Weighted Anderson clusters for the spin-(½, 1, 1) Heisenberg distorted diamond chain

Each cell n ∈ ℤ has spins aₙ, bₙ and cₙ of lengths ½, 1 and 1 (ħ = 1), and

H = Σₙ [aₙ·bₙ + cₙ·aₙ₊₁ − bₙ·cₙ + 1.5 (aₙ·cₙ + bₙ·aₙ₊₁)].

Bound the ground-state energy per cell, e, by sharing each coupling among its copies in a finite cluster, equally and then optimally.

Gaps and percentage ranges come from the printed, rounded bounds, and the ranges are rounded outwards (lower ends down, upper ends up).

If the translates of K add up to H, then e is at least K's lowest level. All bounds are verified and rounded outwards. On the consecutive sites a₁, b₁, c₁, a₂ (written a₁…a₂), equal shares give

K = a₁·b₁ + c₁·a₂ − b₁·c₁ + (3/2) (a₁·c₁ + b₁·a₂).

For total spin 1, with a₁ + b₁ and a₁ + b₁ + c₁ of lengths (½, ½), (3/2, ½), (½, 3/2) or (3/2, 3/2), the matrix is [[1, −2√2/3, −√2/3, √10/6], [−2√2/3, 7/6, −1/6, 0], [−√2/3, −1/6, −43/12, −√5], [√10/6, 0, −√5, −7/12]]. The sectors of K begin at (1 − √57)/4 ≈ −1.637 for total spin 0 (2 multiplets), −4.7862 for 1 (4), −2.25 for 2 (3) and 1.5 for 3 (1). The lowest is a root of 8λ³ + 14λ² − 101λ + 73. So e ≥ −4.787.

On a₁…b₂, equal shares give

K = (1/2) (a₁·b₁ + a₂·b₂) + c₁·a₂ − b₁·c₁ + (3/2) (a₁·c₁ + b₁·a₂).

The sectors of K begin at −4.221 for total spin 0 (4 multiplets), −4.377 for 1 (9), −4.64101 for 2 (8), −2.281 for 3 (4) and 1.5 for 4 (1). So e ≥ −4.642.

The lowest multiplet has ⟨a₁·b₁⟩ = −0.59 and ⟨a₂·b₂⟩ = −0.44. To first order, moving part of a positive coupling to a copy with a higher mean raises the level. Optimizing and rounding gives

K = 0.25 a₁·b₁ + 0.75 a₂·b₂ + c₁·a₂ − b₁·c₁ + 1.5 a₁·c₁ + 1.5 b₁·a₂.

The sectors of K begin at −3.954 for total spin 0, −4.219 for 1, −4.619 for 2, −2.446 for 3 and 1.5 for 4. So e ≥ −4.619.

Matrix-product states of bond dimension χ give e ≤ −3.899 (χ = 2) and −4.114 (χ = 4 to 48). For 9 of the 17 clusters tried, picked by their results, the table has the lower bound with equal shares, that level's total spin, and the bound with optimized shares. A gap is the distance to −4.114 as a fraction of |e| ≈ 4.114.

cluster | spins | states | equal shares | total spin | gap | optimized | gap | time
a₁…a₂ | 4 | 36 | −4.787 | 1 | 16% | −4.787 | 16% | 0.01 s
b₁…c₂ | 5 | 162 | −4.149 | 7/2 | 0.85% | −4.149 | 0.85% | 0.02 s
a₁…c₂ | 6 | 324 | −4.332 | 3 | 5.3% | −4.145 | 0.75% | 0.07 s
b₁…a₃ | 6 | 324 | −4.332 | 3 | 5.3% | −4.145 | 0.75% | 0.07 s
c₁…b₃ | 6 | 324 | −4.528 | 3 | 10% | −4.520 | 9.9% | 0.05 s
b₁…b₃ | 7 | 972 | −4.280 | 4 | 4.0% | −4.145 | 0.75% | 0.1 s
b₁…c₃ | 8 | 2916 | −4.132 | 5 | 0.44% | −4.130 | 0.39% | 0.2 s
a₁…c₃ | 9 | 5832 | −4.244 | 9/2 | 3.2% | −4.129 | 0.36% | 2 s
b₁…b₄ | 10 | 17496 | −4.208 | 11/2 | 2.3% | −4.129 | 0.36% | 8 s

So −4.129 ≤ e ≤ −4.114. The lower bound comes from the row a₁…c₃, by a separate certificate that is not printed. The cluster c₁…b₃, which cuts b₁·c₁, a₁·c₁, b₁·a₂ on the left and b₃·c₃, a₃·c₃, b₃·a₄ on the right, leaves an optimized gap of 0.406, which is 13 times the 0.031 of a₁…c₂, which cuts c₀·a₁, b₀·a₁ on the left and c₂·a₃, b₂·a₃ on the right. On b₁…c₃ optimizing gains 0.002. With the rest kept equal, reweighting aₙ·bₙ and cₙ·aₙ₊₁ alone recovers 14% of the unrounded gain; bₙ·cₙ alone, 17%; aₙ·cₙ and bₙ·aₙ₊₁ alone, 9% (separate gains need not add up).

On b₁…b₄, the rounded shares below, listed from left to right, prove e ≥ −4.135. This cluster's −4.129 in the table above uses the shares before rounding. At the optimum, some state of the lowest level gives all copies of a term one mean. The means are uncertified.

term | copies' means at equal shares | new shares | common mean at the optimum | trial state
aₙ·bₙ | −0.55, −0.55, −0.62 | 0.53, 0.46, 0.01 | −0.578 | −0.573
cₙ·aₙ₊₁ | −0.55, −0.52, −0.61 | 0.49, 0.59, −0.08 | −0.576 | −0.573
bₙ·cₙ | 1.00, 0.98, 0.98 | 0.14, 0.22, −1.36 | 0.995 | 0.994
aₙ·cₙ | −0.74, −0.74 | 0.68, 0.82 | −0.661 | −0.658
bₙ·aₙ₊₁ | −0.62, −0.60, −0.74 | 0.64, 0.75, 0.11 | −0.658 | −0.658

The classical energy is −3.5, so fluctuations deepen it by 17.5 to 18.0%. Linear spin-wave theory gives −4.1024, above [−4.129, −4.114].

With coupling J on aₙ·cₙ and bₙ·aₙ₊₁, the cluster a₁…b₂ has these rounded best shares. The upper bounds use χ ≤ 16.

J | equal-share bound | shares of aₙ·bₙ | e ≥ | e ≤
0.375 | −2.931 | 0.25, 0.75 | −2.894 | −2.751
0.75 | −3.450 | 0.25, 0.75 | −3.420 | −3.171
2.25 | −5.949 | 0.25, 0.75 | −5.932 | −5.129
3 | −7.318 | 0.25, 0.75 | −7.306 | −6.182